Local energies of the spin-3/2 XXZ chain with rhombic anisotropy

Each site n ∈ ℤ has a spin Sₙ of length 3/2 (ħ = 1), and

H = Σₙ [SˣₙSˣₙ₊₁ + SʸₙSʸₙ₊₁ + 0.25 SᶻₙSᶻₙ₊₁ − 0.5 [(Sˣₙ)² − (Sʸₙ)²]].

Bound the ground-state energy per site, e, by Barta's inequality with Jastrow functions.

Bounds are rounded outwards (lower ones down, upper ones and ⟨H⟩ up). Gaps come from the printed bounds.

Turning S₁, S₃, … by π about z leaves no positive off-diagonal element. The ground state is then nonnegative, so for any ψ > 0, e is an average of the local energy Hψ/ψ per site over configurations, and at least its minimum. For spins of length s and z component m, put ψ = φ Π √binomial(2s, s + m). A step from m to m ± 1 then contributes s ∓ m in place of a square root. Single and double arrows are m = ±½ and ±3/2.

For φ = 1 the local energy is −0.9375 on the repeated pattern ⇑, −2.4375 on ↑, −2.3125 on ⇑↑, −4.1875 on ⇑↓, −6.5625 on ⇑⇓, −4.6875 on ⇑⇑⇓ and −209/48 on ⇑↑⇓, and a search of all patterns finds nothing lower than −6.5625.

For φ = Πₙ u^((Sᶻₙ)²), lowering Sᶻₙ and raising Sᶻₙ₊₁ multiplies φ by u^(−2Sᶻₙ + 2Sᶻₙ₊₁ + 2); lowering Sᶻₙ twice, by u^(−4Sᶻₙ + 4) (with the values before the move).

pattern | local energy | at u = 6/5
⇑ | 0.5625 − 1.5u⁻² | −0.4792
↑ | 0.0625 − 2.5u² | −3.5375
⇑↑ | −1.3125 − 0.75u⁻² − 0.25u² | −2.1933
⇑↓ | −0.1875 − 3.75u⁻² − 0.25u² | −3.1517
⇑⇓ | −0.5625 − 4.5u⁻⁴ − 1.5u⁻² | −3.7743
↑↓ | −2.0625 − 0.5(u² + u⁴) | −3.8193
↑↑↓ | −65/48 − (7/6)u² − (1/3)u⁴ | −3.7254

Each piece of the local energy depends on at most two consecutive spins, so a configuration is a path through overlapping words, and the lowest is a cycle. The table shows a few, including the lowest from a search of them all, the pattern ↑↓, so e ≥ −3.8193.

For φ = Πₙ u^((Sᶻₙ)²) v^(2 SᶻₙSᶻₙ₊₁), lowering Sᶻₙ and raising Sᶻₙ₊₁ multiplies φ by u^(−2Sᶻₙ + 2Sᶻₙ₊₁ + 2) v^(−2Sᶻₙ₋₁ + 2Sᶻₙ − 2Sᶻₙ₊₁ + 2Sᶻₙ₊₂ − 2); lowering Sᶻₙ twice, by u^(−4Sᶻₙ + 4) v^(−4Sᶻₙ₋₁ − 4Sᶻₙ₊₁).

pattern | local energy | at u = 17/16, v = 17/18
⇑ | 0.5625 − 1.5u⁻²v⁻¹² | −2.0758
↑ | 0.0625 − 0.5u²v⁻⁴ − 2u²v⁻² | −3.1782
⇑↑ | 0.1875 − 0.75u⁻²v⁻⁴ − 1.5v² − 0.25u²v⁻¹² | −2.5459
⇑↓ | −0.1875 − 0.75u⁻²v⁴ − 3u⁻²v⁶ − 0.25u²v¹² | −2.7441
⇑⇓ | −0.5625 − 4.5u⁻⁴v¹⁰ − 1.5u⁻²v¹² | −3.2254
↑↑↓ | −65/48 − (2/3)u²v⁻² − (1/3)(u² + u⁴v⁻⁴) − (1/6)u²v⁴ | −3.2579
⇑⇑⇓⇓ | −2.25u⁻⁴v⁻² − 1.5u⁻² | −3.3080
↑↑↓↓ | −v⁻² − u²v⁻² − 0.5u² − 0.25u⁴v⁻² | −3.3084

With words of four spins, the search finds no cycle below the pattern ↑↑↓↓, so e ≥ −3.3084.

A matrix-product state of bond dimension 16 gives e ≤ −3.1257. Each row below optimizes one factor for every product of z components of its type and of even degree. The factors printed above were simplified, so a row of the same type can do better. A gap is the distance to −3.1257 as a fraction of |e| ≈ 3.1257.

products | factors | e ≥ | gap | some lowest patterns | ⟨H⟩ in ψ | time
one site | 1 | −3.805 | 22% | ⇑⇓, ↑↓ | −2.937 | 0.01 s
pairs, distance ≤ 1 | 2 | −3.296 | 5.4% | ⇑⇓, ⇑⇑⇓⇓, ↑↑↓↓ | −3.115 | 0.01 s
pairs, distance ≤ 2 | 3 | −3.263 | 4.4% | ⇑⇓, ↑↑↓↓, ⇑⇑↓⇓↓ | −3.1217 | 0.03 s
pairs, distance ≤ 3 | 4 | −3.232 | 3.4% | ⇑, ⇑⇓, ↑↑↓↓ | not computed | 0.4 s
degree ≤ 4, distance ≤ 2 | 12 | −3.185 | 1.9% | ⇑⇓, ↑↓, ↑↑↑⇓ | −3.1241 | 0.5 s
degree ≤ 4, distance ≤ 3 | 23 | −3.149 | 0.75% | ⇑, ⇑⇓, ↑↓ | not computed | 6 s

So local energies and that state give −3.149 ≤ e ≤ −3.1257. The lower bound comes from the optimized factors of the row “degree ≤ 4, distance ≤ 3”, by a separate certificate that is not printed. For comparison, locally translation-invariant density matrices on four spins give e ≥ −3.1296 (0.6 s), a gap of 0.0039, which is 6.0 times narrower than the 0.0233 of local energies. Altogether, with those density matrices, −3.1296 ≤ e ≤ −3.1257.